A sum of squares for a cluster–Ising model on a triangle

Each site has a spin ½ with Pauli matrices X, Y, Z, and a string is a product of these. Enclose the lowest eigenvalue E₀ of
  (a) H = −2X₁Z₂Z₃ − 2Z₁X₂Z₃ − 2Z₁Z₂X₃ − 3Z₁Z₂ − 3Z₁Z₃ − 3Z₂Z₃
  (b) H = −2X₁Z₂Z₃ − 2Z₁X₂Z₃ − Z₁Z₂X₃ − 4Z₁Z₂ − 3Z₁Z₃ − 3Z₂Z₃

Bounds are rounded outwards (lower ones down, upper ones up). Unless stated otherwise, percentages come from the rounded numbers as printed.

(a) Giving each term its own lowest eigenvalue, E₀ ≥ −15. The aim is to write the energy as a constant plus squares A†A, whose means cannot be negative. H is unchanged by the site permutations (1 2 3) and (1 2). Average the ground state over the group that these generate, and write ≃ between operators that then have equal means. Then H ≃ −6Z₁Z₂X₃ − 9Z₁Z₂. In A†A, two strings with real coefficients leave a cross term only if they commute, and a relative factor i reverses that. Take
  A₁ = 9Z₁X₂Z₃ − X₁ − 9X₂ − 3iX₁Y₂Z₃ − 3Y₂Y₃
    A₁†A₁ = 181 − 162Z₁Z₃ − 54Z₁Z₂X₃ + 18X₁X₂ + 6X₁Y₂Y₃ − 54X₁Z₂Z₃ − 18X₁X₃ ≃ 181 − 162Z₁Z₂ − 108Z₁Z₂X₃ + 6Y₁Y₂X₃
Let W = A₁†A₁, and compare it with the energy term by term:
operator | coefficient in W | in 18H
Z₁Z₂X₃ | −108 | −108
Z₁Z₂ | −162 | −162
Y₁Y₂X₃ | 6 | 0
1 | 181 | 0
So 18H ≃ W − 181 − 6Y₁Y₂X₃. As ⟨W⟩ ≥ 0 and no string's mean exceeds 1 in size, E₀ ≥ (−181 − 6)/18 = −187/18 ≥ −10.3889.

For an upper bound, take the state (unnormalized, with Z = 1 on ↑):
  5|↑↑↑⟩ + |↑↑↓⟩ + |↑↓↑⟩ − |↑↓↓⟩ + |↓↑↑⟩ − |↓↑↓⟩ − |↓↓↑⟩ − 5|↓↓↓⟩ on sites 1, 2 and 3, with ⟨Z₁Z₂⟩ = ⟨Z₁Z₃⟩ = ⟨Z₂Z₃⟩ = 6/7, ⟨X₁Z₂Z₃⟩ = ⟨Z₁X₂Z₃⟩ = ⟨Z₁Z₂X₃⟩ = 3/7
This gives ⟨H⟩ = −2·(3/7) − 2·(3/7) − 2·(3/7) − 3·(6/7) − 3·(6/7) − 3·(6/7) = −72/7 ≤ −10.2857.

Hence −10.3889 ≤ E₀ ≤ −10.2857, a gap of 1.0% of the trial energy's depth below the spectrum's mean (at 0). Numerically (uncertified) E₀ ≈ −10.2915, so the lower bound has 94% of the slack.

(b) Term by term, E₀ ≥ −15. H is unchanged by the site permutation (1 2). Average the ground state over the group that this generates, and write ≃ between operators that then have equal means. Then H ≃ −4Z₁X₂Z₃ − Z₁Z₂X₃ − 4Z₁Z₂ − 6Z₁Z₃. Take
  A₁ = 9Z₁Z₂X₃ − 7X₃ + iZ₁Y₂ − 2iY₁Z₂X₃ − 2Y₂Y₃
    A₁†A₁ = 139 − 126Z₁Z₂ + 18X₂X₃ − 36X₁ − 36Z₁X₂Z₃ − 4X₁X₂X₃ ≃ 139 − 126Z₁Z₂ + 18X₁X₃ − 36X₁ − 36Z₁X₂Z₃ − 4X₁X₂X₃
  A₂ = 6Z₂ − 6Z₃ − 3iZ₁Y₂Z₃ + iZ₁Z₂Y₃ − X₂Z₃
    A₂†A₂ = 83 − 72Z₂Z₃ − 36Z₁X₂Z₃ − 12Z₁Z₂X₃ + 12X₂ − 6X₂X₃ − 6Z₁Z₂ ≃ 83 − 72Z₁Z₃ − 36Z₁X₂Z₃ − 12Z₁Z₂X₃ + 12X₁ − 6X₁X₃ − 6Z₁Z₂
Let W = A₁†A₁ + 3A₂†A₂:
operator | in W | in 36H
Z₁X₂Z₃ | −36 + 3·(−36) = −144 | −144
Z₁Z₂X₃ | 3·(−12) = −36 | −36
Z₁Z₂ | −126 + 3·(−6) = −144 | −144
Z₁Z₃ | 3·(−72) = −216 | −216
X₁X₃ | 18 + 3·(−6) = 0 | 0
X₁ | −36 + 3·12 = 0 | 0
X₁X₂X₃ | −4 | 0
1 | 139 + 3·83 = 388 | 0
So 36H ≃ W − 388 + 4X₁X₂X₃. Thus E₀ ≥ (−388 − 4)/36 = −98/9 ≥ −10.8889.

For an upper bound, take the state:
  6|↑↑↑⟩ + |↑↑↓⟩ + |↑↓↑⟩ − |↑↓↓⟩ + |↓↑↑⟩ − |↓↑↓⟩ − |↓↓↑⟩ − 6|↓↓↓⟩ on sites 1, 2 and 3, with ⟨Z₁Z₂⟩ = ⟨Z₁Z₃⟩ = ⟨Z₂Z₃⟩ = 35/39, ⟨X₁Z₂Z₃⟩ = ⟨Z₁X₂Z₃⟩ = ⟨Z₁Z₂X₃⟩ = 14/39
This gives ⟨H⟩ = −2·(14/39) − 2·(14/39) − 14/39 − 4·(35/39) − 3·(35/39) − 3·(35/39) = −140/13 ≤ −10.7692.

Hence −10.8889 ≤ E₀ ≤ −10.7692, a gap of 1.1% of the trial energy's depth below the spectrum's mean (at 0). Numerically E₀ ≈ −10.7850, so the lower bound has 87% of the slack. Of the unrounded lower bound's slack in the ground state, in shares rounded to add up, the squares in turn hold 75%, 25%, and the leftover terms 0%.